Positive kernels for the spin-1 chain with XX couplings 3/(4r² − 1) and short-range XX bonds

Each site n ∈ ℤ has a spin Sₙ of length 1 (ħ = 1), and

H = Σₙ Σᵣ J(r) (SˣₙSˣₙ₊ᵣ + SʸₙSʸₙ₊ᵣ) + Σₙ [0.5 (SˣₙSˣₙ₊₁ + SʸₙSʸₙ₊₁)],

with J(r) = 3/(4r² − 1) for every r ≥ 1. Bound the ground-state energy per site, e, with no cut-off on the range.

Bounds are rounded outwards (lower ones down, upper ones up), and each term of a lower bound is rounded down. Gaps and percentages come from the printed numbers.

For a block of ℓ adjacent spins with total spin T, let Q(ℓ) = (Tˣ)² + (Tʸ)² ≥ 0. Summed over positions, it holds each pair at distance r < ℓ with weight 2(ℓ − r), and each [(Sˣₙ)² + (Sʸₙ)²] with weight ℓ. Since J = 1, 1/5, 3/35, 1/21, 1/33, 3/143, … is convex, the numbers a(ℓ) = [J(ℓ − 1) − 2J(ℓ) + J(ℓ + 1)]/2 are positive: a(4) = 4/385, a(5) = 4/1001, a(6) = 4/2145, a(7) ≈ 0.000987, …. Per site, the sum of a(ℓ)Q(ℓ) over ℓ ≥ 4 is ½G(0) [(Sˣₙ)² + (Sʸₙ)²] + Σᵣ G(r) [SˣₙSˣₙ₊ᵣ + SʸₙSʸₙ₊ᵣ], where G equals J for r ≥ 3 and continues inwards along a straight line, G(2) = 13/105, G(1) = 17/105 and G(0) = 1/5. G is called a positive kernel because this operator is nonnegative.

Taking that operator out of H leaves J − G = 88/105 at r = 1 and 8/105 at r = 2, the short-range terms, and the self-energy −(1/10) [(Sˣₙ)² + (Sʸₙ)²]. This is the sum of the translates of

K = (281/420) (Sˣ₁Sˣ₂ + Sʸ₁Sʸ₂ + Sˣ₂Sˣ₃ + Sʸ₂Sʸ₃) + (8/105) (Sˣ₁Sˣ₃ + Sʸ₁Sʸ₃) − (1/30) [(Sˣ₁)² + (Sʸ₁)² + (Sˣ₂)² + (Sʸ₂)² + (Sˣ₃)² + (Sʸ₃)²],

and so at least K's lowest level per site. The sectors of K begin at −1.7071 for total Sᶻ = 0 (7 states), −1.575 for ±1 (6), −1.042 for ±2 (3) and −0.1 for ±3 (1). So e ≥ −1.7071.

A matrix-product state of bond dimension 24, with blocks of over 49 spins bounded piecewise by Cauchy–Schwarz, gives e ≤ −1.538. It has ⟨Q(4)⟩ = 1.33, ⟨Q(5)⟩ = 2.28, ⟨Q(6)⟩ = 1.83, ⟨Q(7)⟩ = 2.71 and ⟨Q(12)⟩ = 3.26. Its Σ a(ℓ)⟨Q(ℓ)⟩ over 4 ≤ ℓ ≤ 49 is 0.035, which is 21% of the gap from −1.538 down to −1.7071.

Using only blocks with ℓ ≥ 6 gives G(0), …, G(4) ≈ 0.07692, 0.0676, 0.0583, 0.04895, 0.0396, so J − G ≈ 0.9324, 0.1417, 0.0368, 0.0080. Sharing each remaining term unevenly among its copies on five spins gives

K = 0.3 (Sˣ₁Sˣ₂ + Sʸ₁Sʸ₂) + 0.4 (Sˣ₂Sˣ₃ + Sʸ₂Sʸ₃) + 0.4324 (Sˣ₃Sˣ₄ + Sʸ₃Sʸ₄) + 0.3 (Sˣ₄Sˣ₅ + Sʸ₄Sʸ₅) + 0.1 (Sˣ₁Sˣ₃ + Sʸ₁Sʸ₃) − 0.0583 (Sˣ₂Sˣ₄ + Sʸ₂Sʸ₄) + 0.1 (Sˣ₃Sˣ₅ + Sʸ₃Sʸ₅) + 0.0184 (Sˣ₁Sˣ₄ + Sʸ₁Sʸ₄) + 0.0184 (Sˣ₂Sˣ₅ + Sʸ₂Sʸ₅) + 0.008 (Sˣ₁Sˣ₅ + Sʸ₁Sʸ₅) + 0.05 [(Sˣ₁)² + (Sʸ₁)²] − 0.1 [(Sˣ₂)² + (Sʸ₂)²] + 0.0615 [(Sˣ₃)² + (Sʸ₃)²] − 0.1 [(Sˣ₄)² + (Sʸ₄)²] + 0.05 [(Sˣ₅)² + (Sʸ₅)²].

The lowest sectors of K begin at −1.5960 for total Sᶻ = 0, −1.570 for ±1, −1.457 for ±2 and −1.192 for ±3. So e ≥ −1.5960 − 0.0003 (rounding of the couplings) = −1.5963.

Below, couplings that fit in a cluster are bounded by minimizing over density matrices with equal left and right marginals. The longer ones are each set to their least value, about −1.414 J(r), or absorbed in a kernel that equals J at those distances. It is the straight line, or an optimized one that may hold any squares of weighted sums of 25 adjacent spins. A gap is the distance to −1.538 as a fraction of |e| ≈ 1.538.

spins | ΣJ beyond the cluster | bond by bond | gap | straight line | gap | optimized | gap | its time
3 | 0.30 | −2.005 | 30% | −1.689 | 9.8% | −1.672 | 8.7% | 0.07 s
4 | 0.21 | −1.958 | 27% | −1.634 | 6.2% | −1.626 | 5.7% | 0.1 s
5 | 0.17 | −1.795 | 17% | −1.595 | 3.7% | −1.589 | 3.3% | 0.4 s

Altogether −1.589 ≤ e ≤ −1.538. The lower bound comes from the table's optimized entry for five spins, by a separate certificate that is not printed. On five spins the optimized kernel leaves a gap of 0.051, 5.0 times smaller than the 0.257 from bounding far bonds one by one. The kernels there, and the uncertified means of SˣₙSˣₙ₊ᵣ + SʸₙSʸₙ₊ᵣ, are:

r | J | straight-line G | optimized G | mean with the optimized G | in the trial state
0 | – | 0.077 | 0.050 | – | –
1 | 1.0 | 0.068 | 0.036 | −1.150 | −1.114
2 | 0.20 | 0.058 | 0.028 | 0.976 | 0.893
3 | 0.086 | 0.049 | 0.025 | −0.976 | −0.804
4 | 0.048 | 0.040 | 0.026 | 1.150 | 0.741